Ising model on the square-octagon lattice, with J₁, J₂, J₃, J₄, J₆′ and h

The infinite square-octagon lattice consists of the integer points (x, y) with exactly one coordinate divisible by 3, with metric R² = x² + y². Each site has a spin σ = ±1, and H = Σ J σᵢσⱼ − Σ h σᵢ, counting each pair once, with couplings labelled by symmetry class.

class | R² | example | pairs per site
1 | 1 | (1,0) to (2,0) | 1/2
2 | 2 | (1,0) to (0,1) | 1
3 | 4 | (−1,0) to (1,0) | 1/2
4 | 5 | (2,0) to (0,1) | 2
6′ | 9 | (0,1) to (3,1) | 1

Bound the ground-state energy per site, E₀, for (J₁, J₂, J₃, J₄, J₆′, h) = (8, 3, 2, 2, 2, 5), (4, 2, 2, 1, 1, 13), (−3, −2, 2, 1, −1, 1), (10, 4, −1, 1, −1, 10), (5, 3, 1, 2, 1, 6) and (−6, 2, 3, −1, 2, 1).

With spatial averages M = ⟨σ⟩ and C = ⟨σᵢσⱼ⟩, the energy per site is E = (1/2)J₁C₁ + J₂C₂ + (1/2)J₃C₃ + 2J₄C₄ + J₆′C₆′ − hM. An inequality that holds in every state of a small cluster can be averaged over all the cluster's symmetry images. That makes it a linear constraint on these moments in any configuration, periodic or not. Below, a, b, c, … are the values on a cluster's sites, in order, and brackets give the classes of their pairs. Each step adds a constraint that the last optimum violates, and minimizes E again. The steps were picked from a wider search, with the final certificate known.

For (8, 3, 2, 2, 2, 5), E = −5M + 4C₁ + 3C₂ + C₃ + 4C₄ + 2C₆′. Term by term, E ≥ −19 at the moments (M, C₁, C₂, C₃, C₄, C₆′) = (1, −1, −1, −1, −1, −1).
On the pair a (1,0), b (2,0) [in class 1], L₁ = ⟨(1−a)(1−b)⟩ = 1 − 2M + C₁ ≥ 0. It was −2 at the last optimum; now linear programming gives E ≥ −14 at (0, −1, −1, −1, −1, −1).
On the triangle a (1,0), b (2,0), c (0,1) [ab in class 1; ac in 2; bc in 4], ⟨(a+b+c)²⟩ = 3 + 2C₁ + 2C₂ + 2C₄ ≥ 1, as the sum is odd, so L₂ = 1 + C₁ + C₂ + C₄ ≥ 0. It was −2; now E ≥ −11 at (1, 1, −1, −1, −1, −1).
On (0,1), (3,1) [in class 6′], L₃ = ⟨(1−a)(1−b)⟩ = 1 − 2M + C₆′ ≥ 0. It was −2; now E ≥ −8 at (0, −1, 1, −1, −1, −1).
On (−1,0), (1,0), (0,1) [ac, bc in 2; ab in 3], (a+b−c)² ≥ 1 gives L₄ = 1 − 2C₂ + C₃ ≥ 0. It was −2; now E ≥ −15/2 at (1/2, 0, 0, −1, −1, 0).
On (−1,0), (1,0) [in class 3], L₅ = ⟨(1−a)(1−b)⟩ = 1 − 2M + C₃ ≥ 0. It was −1; now E ≥ −7 at (1/3, −1/3, 1/3, −1/3, −1, −1/3).
The certificate is E + 7 = 4L₂ + 2L₃ + (1/2)L₄ + (1/2)L₅, in which no term is negative. From above, a search of periodic cells suggests σ = −1 only at (3,−1), (1,0), (4,0), (0,1), (3,2), (−1,3), (2,3), (0,4), with periods (6,0), (0,6) (16-site cell). Per cell 8 of 8, 8 of 16, 8 of 8, 16 of 32 and 16 of 16 pairs are antiparallel, and the moments are (0, −1, 0, −1, 0, −1), so E₀ = −7.
Relative to the ordering energy (a uniformly random configuration’s energy minus this one’s), 7, the gap went 171%, 100%, 57%, 14%, 7.1%, 0, and dropping one constraint reopens it to 100% (L₂), 29% (L₃), 14% (L₄) or 7.1% (L₅). The simpler choice of σ = −1 only where x + y ≡ 0 mod 2 (8-site cell) has moments (0, −1, 1, 1, −1, −1), so the certificate's nonzero term is L₅ = 2, and it lies (1/2)·2 = 1 above the lower bound.

For (4, 2, 2, 1, 1, 13), E = −13M + 2C₁ + 2C₂ + C₃ + 2C₄ + C₆′. With L₁ to L₅, E ≥ −13 at (1, 1, −1, 1, −1, 1).
On (2,0), (0,1) [in class 4], L₆ = ⟨(1−a)(1−b)⟩ = 1 − 2M + C₄ ≥ 0. It was −2; now E ≥ −9 at (1, 1, −1, 1, 1, 1).
On (1,0), (0,1) [in class 2], L₇ = ⟨(1−a)(1−b)⟩ = 1 − 2M + C₂ ≥ 0. It was −2; now E ≥ −7 at (1/3, −1/3, −1/3, −1/3, −1/3, −1/3).
On the square a (0,−1), b (−1,0), c (1,0), d (0,1) [ab, ac, bd, cd in 2; ad, bc in 3], ⟨(a+b+c+d−1)²⟩ = 5 − 8M + 8C₂ + 4C₃ ≥ 1, so L₈ = 1 − 2M + 2C₂ + C₃ ≥ 0. It was −2/3; now E ≥ −13/2 at (1/2, 0, 0, 0, 0, 0).
The certificate is E + 13/2 = 2L₁ + L₃ + (1/4)L₅ + 2L₆ + (1/2)L₇ + (3/4)L₈. Take σ = −1 only where 2x + 3y ≡ 1, 2 mod 6 (8-site cell). Per cell 2 of 4, 4 of 8, 2 of 4, 8 of 16 and 4 of 8 pairs are antiparallel, which matches the optimum, so E₀ = −13/2.
Relative to the ordering energy, 13/2, the gap went 100%, 38%, 7.7%, 0, and dropping one constraint reopens it to 38% (L₁), 15% (L₃), 2.6% (L₅), 38% (L₆), 7.7% (L₇) or 7.7% (L₈). For general couplings the multipliers are J₁/2 on L₁, J₆′ on L₃, (J₃ + h − J₁ − 2J₂ − 4J₄ − 2J₆′)/4 on L₅, 2J₄ on L₆, (h − J₁ − J₃ − 4J₄ − 2J₆′)/2 on L₇ and (J₁ + 2J₂ + J₃ + 4J₄ + 2J₆′ − h)/4 on L₈. Varying h alone, the proof holds for 12 ≤ h ≤ 16. Above 16 the structure is beaten by σ = +1 everywhere, with moments (1, 1, 1, 1, 1, 1).

For (−3, −2, 2, 1, −1, 1), E = −M − (3/2)C₁ − 2C₂ + C₃ + 2C₄ − C₆′. With L₁ to L₈, E ≥ −11/2 at (0, 1, 1, 1, −1, 1).
On the sites of L₂, (b+c−a)² ≥ 1 gives L₉ = 1 − C₁ − C₂ + C₄ ≥ 0. It was −2; now E ≥ −4 at (0, 0, 0, −1, −1, 1).
On (1,0), (0,1), (3,1) [ab in 2; ac in 4; bc in 6′], (a−b+c)² ≥ 1 gives L₁₀ = 1 − C₂ + C₄ − C₆′ ≥ 0. It was −1; now E ≥ −7/2 at (0, 1, 0, −1, 0, 1).
The certificate is E + 7/2 = (1/2)L₅ + (3/2)L₉ + (1/2)L₁₀ + (1/2)(1 + C₃) + (1/2)(1 − C₆′). Take σ = −1 only at (1,0), (2,0), (0,1), (3,1), (0,2), (3,2), (1,3), (2,3), with periods (6,0), (0,6) (16-site cell). Per cell 0 of 8, 8 of 16, 8 of 8, 16 of 32 and 0 of 16 pairs are antiparallel, which matches the optimum, so E₀ = −7/2.
Relative to the ordering energy, 7/2, the gap went 57%, 14%, 0, and dropping one constraint reopens it to 29% (L₉) or 14% (L₁₀). Dropping just L₅ costs nothing. For general couplings the multipliers are (−J₂ − 2J₄)/2 on L₄, h/2 on L₅, −J₁/2 on L₉, (J₁ + 4J₄)/2 on L₁₀, (J₂ + J₃ + 2J₄ − h)/2 on (1 + C₃) and (−J₁ − 4J₄ − 2J₆′)/2 on (1 − C₆′). Varying h alone, the proof holds for 0 ≤ h ≤ 2. Above 2 the structure is beaten by σ = +1 everywhere, with moments (1, 1, 1, 1, 1, 1).

For (10, 4, −1, 1, −1, 10), E = −10M + 5C₁ + 4C₂ − (1/2)C₃ + 2C₄ − C₆′. With L₁ to L₁₀, E ≥ −17/2 at (1/3, −1/3, −1/3, 1, −1/3, 1).
On a (1,0), b (2,0), c (3,1), d (0,2), e (1,3) [ab in 1; bc, de in 2; ac, ad in 4; bd, ce in a further class 5, with R² = 8; ae in 6′; be, cd in a further class 7, with R² = 10], ⟨(2a+b+c+d−e−1)²⟩ = 9 − 8M + 4C₁ + 8C₄ − 4C₆′ ≥ 1, so L₁₁ = 2 − 2M + C₁ + 2C₄ − C₆′ ≥ 0. It was −2/3, but (1/4, −1/2, −1/2, 1, 0, 1) still reaches −17/2.
On the sites of L₁₀, (a+b−c)² ≥ 1 gives L₁₂ = 1 + C₂ − C₄ − C₆′ ≥ 0. It was −1/2; now E ≥ −115/14 at (2/7, −3/7, −3/7, 1, −1/7, 5/7).
On a (1,0), b (2,0), c (0,1), d (3,1), e (0,2), f (1,3) [ab, ce in 1; ac, bd, ef in 2; ad, ae, bc, cf in 4; be, df in 5; af, cd in 6′; bf, de in 7], ⟨(a+b+2c−d+e+f−2)²⟩ = 13 − 20M + 6C₁ + 4C₂ + 8C₄ − 2C₆′ ≥ 1, so L₁₃ = 6 − 10M + 3C₁ + 2C₂ + 4C₄ − C₆′ ≥ 0. It was −2/7; now E ≥ −179/22 at (3/11, −5/11, −5/11, 1, −1/11, 7/11).
On (2,0), (0,1), (2,3) [ab in 4; bc in 5; ac in 6′], (a+b−c)² ≥ 1 gives 1 + C₄ − C₆′ − C₅ ≥ 0. On a (1,0), b (2,0), c (0,1), d (0,2) [ab, cd in 1; ac in 2; ad, bc in 4; bd in 5], ⟨(a+b+c+d−1)²⟩ = 5 − 8M + 4C₁ + 2C₂ + 4C₄ + 2C₅ ≥ 1, so 2 − 4M + 2C₁ + C₂ + 2C₄ + C₅ ≥ 0. Adding these two cancels C₅ and leaves L₁₄ = 3 − 4M + 2C₁ + C₂ + 3C₄ − C₆′ ≥ 0. It was −4/11; now E ≥ −8 at (1/4, −1/2, −1/2, 1, 0, 1/2).
The certificate is E + 8 = (11/4)L₁ + (3/2)L₂ + (3/2)L₇ + (5/8)L₁₂ + (3/8)L₁₄ + (1/2)(1 − C₃). Take σ = −1 only at (0,−1), (3,−1), (0,1), (3,1), (−1,3), (1,3), with periods (6,0), (0,6) (16-site cell). Per cell 6 of 8, 12 of 16, 0 of 8, 16 of 32 and 4 of 16 pairs are antiparallel, which matches the optimum, so E₀ = −8.
Relative to the ordering energy, 8, the gap went 6.3%, 6.3%, 2.7%, 1.7%, 0, and dropping one constraint reopens it to 23% (L₁), 19% (L₂), 6.3% (L₇), 6.3% (L₁₂) or 1.7% (L₁₄). As C₄ = −(1/2)L₁ − (1/4)L₁₂ + (1/4)L₁₄, any configuration within ε of E₀ has −(2/5)ε ≤ C₄ ≤ (2/3)ε.

For (5, 3, 1, 2, 1, 6), E = −6M + (5/2)C₁ + 3C₂ + (1/2)C₃ + 4C₄ + C₆′. With L₁ to L₁₄, E ≥ −11/2 at (1/4, −1/2, 0, −1/2, −1/2, −1/2).
On (−1,0), (1,0), (0,2) [ab in 3; ac, bc in 4], (a+b+c)² ≥ 1 gives L₁₅ = 1 + C₃ + 2C₄ ≥ 0. It was −1/2; now E ≥ −38/7 at (2/7, −3/7, −1/7, −1/7, −3/7, −3/7).
On a (1,0), b (2,0), c (0,1), d (3,1) [ab in 1; ac, bd in 2; ad, bc in 4; cd in 6′], ⟨(a+b+c+d−1)²⟩ = 5 − 8M + 2C₁ + 4C₂ + 4C₄ + 2C₆′ ≥ 1, so L₁₆ = 2 − 4M + C₁ + 2C₂ + 2C₄ + C₆′ ≥ 0. It was −8/7; now E ≥ −46/11 at (2/11, −7/11, −1/11, −5/11, −3/11, 1/11).
On a (0,−1), b (−2,0), c (−1,0), d (1,0), e (2,0), f (0,1), add these lines, whose means follow the arrows:
  −(c + d) − 2(a + b + e + f) → −10M
  2(bc + de) → 4C₁
  ac + ad + cf + df → 4C₂
  2af + cd → 3C₃
  2(ab + ae + bf + ef) → 8C₄
Over 2⁶ states the least sum is −7, so L₁₇ = 7 − 10M + 4C₁ + 4C₂ + 3C₃ + 8C₄ ≥ 0. It was −14/11; now E ≥ −37/9 at (1/9, −7/9, 1/3, 1/9, −5/9, −1/3).
The certificate is E + 37/9 = (1/2)L₁ + (11/18)L₂ + (1/18)L₁₄ + (1/3)L₁₅ + (19/18)L₁₆ + (1/18)L₁₇. Take σ = −1 only at (−1,−3), (1,−3), (5,−3), (−3,−2), (3,−1), (−1,0), (1,0), (4,0), (0,1), (−3,2), (3,2), (−2,3), (2,3), (−3,4), (3,4), (0,5), with periods (9,0), (0,9) (36-site cell). Per cell 16 of 18, 12 of 36, 8 of 18, 56 of 72 and 24 of 36 pairs are antiparallel, which matches the optimum, so E₀ = −37/9.
Relative to the ordering energy, 37/9, the gap went 34%, 32%, 1.7%, 0, and dropping one constraint reopens it to 2.7% (L₁), 12% (L₂), 0.34% (L₁₄), 2.2% (L₁₅), 28% (L₁₆) or 1.7% (L₁₇). The simpler choice of σ = −1 only at (3,−1), (1,0), (4,0), (0,1), (3,2), (−1,3), (2,3), (0,4), with periods (6,0), (0,6) (16-site cell) has moments (0, −1, 0, −1, 0, −1), so the certificate's nonzero term is L₁₄ = 2, and it lies (1/18)·2 = 1/9 above the lower bound.

For (−6, 2, 3, −1, 2, 1), E = −M − 3C₁ + 2C₂ + (3/2)C₃ − 2C₄ + 2C₆′. With L₁ to L₁₇, E ≥ −19/2 at (−1, 1, −1, −1, 1, −1).
On the sites of L₂, (a−b+c)² ≥ 1 gives L₁₈ = 1 − C₁ + C₂ − C₄ ≥ 0. It was −2; now E ≥ −13/2 at (0, 1, 0, −1, 0, −1).
The certificate is E + 13/2 = (1/2)L₃ + 2L₁₈ + (1 − C₁) + (3/2)(1 + C₃) + (3/2)(1 + C₆′). Take σ = −1 only where x − y ≡ 1, 2 mod 6 (8-site cell). Per cell 0 of 4, 4 of 8, 4 of 4, 8 of 16 and 8 of 8 pairs are antiparallel, which matches the optimum, so E₀ = −13/2.
Relative to the ordering energy, 13/2, the gap went 46%, 0, and dropping one constraint reopens it to 46% (L₁₈). Dropping just L₃ costs nothing. For general couplings the multipliers are (h − J₂ − 2J₄)/2 on L₃, (J₂ + 2J₄)/2 on L₈, −2J₄ on L₁₈, (4J₄ − J₁)/2 on (1 − C₁), (J₃ − J₂ − 2J₄)/2 on (1 + C₃) and (J₂ + 2J₄ + 2J₆′ − h)/2 on (1 + C₆′). Varying h alone, the proof holds for 0 ≤ h ≤ 4.

The searches whose results were kept took 0.8 s.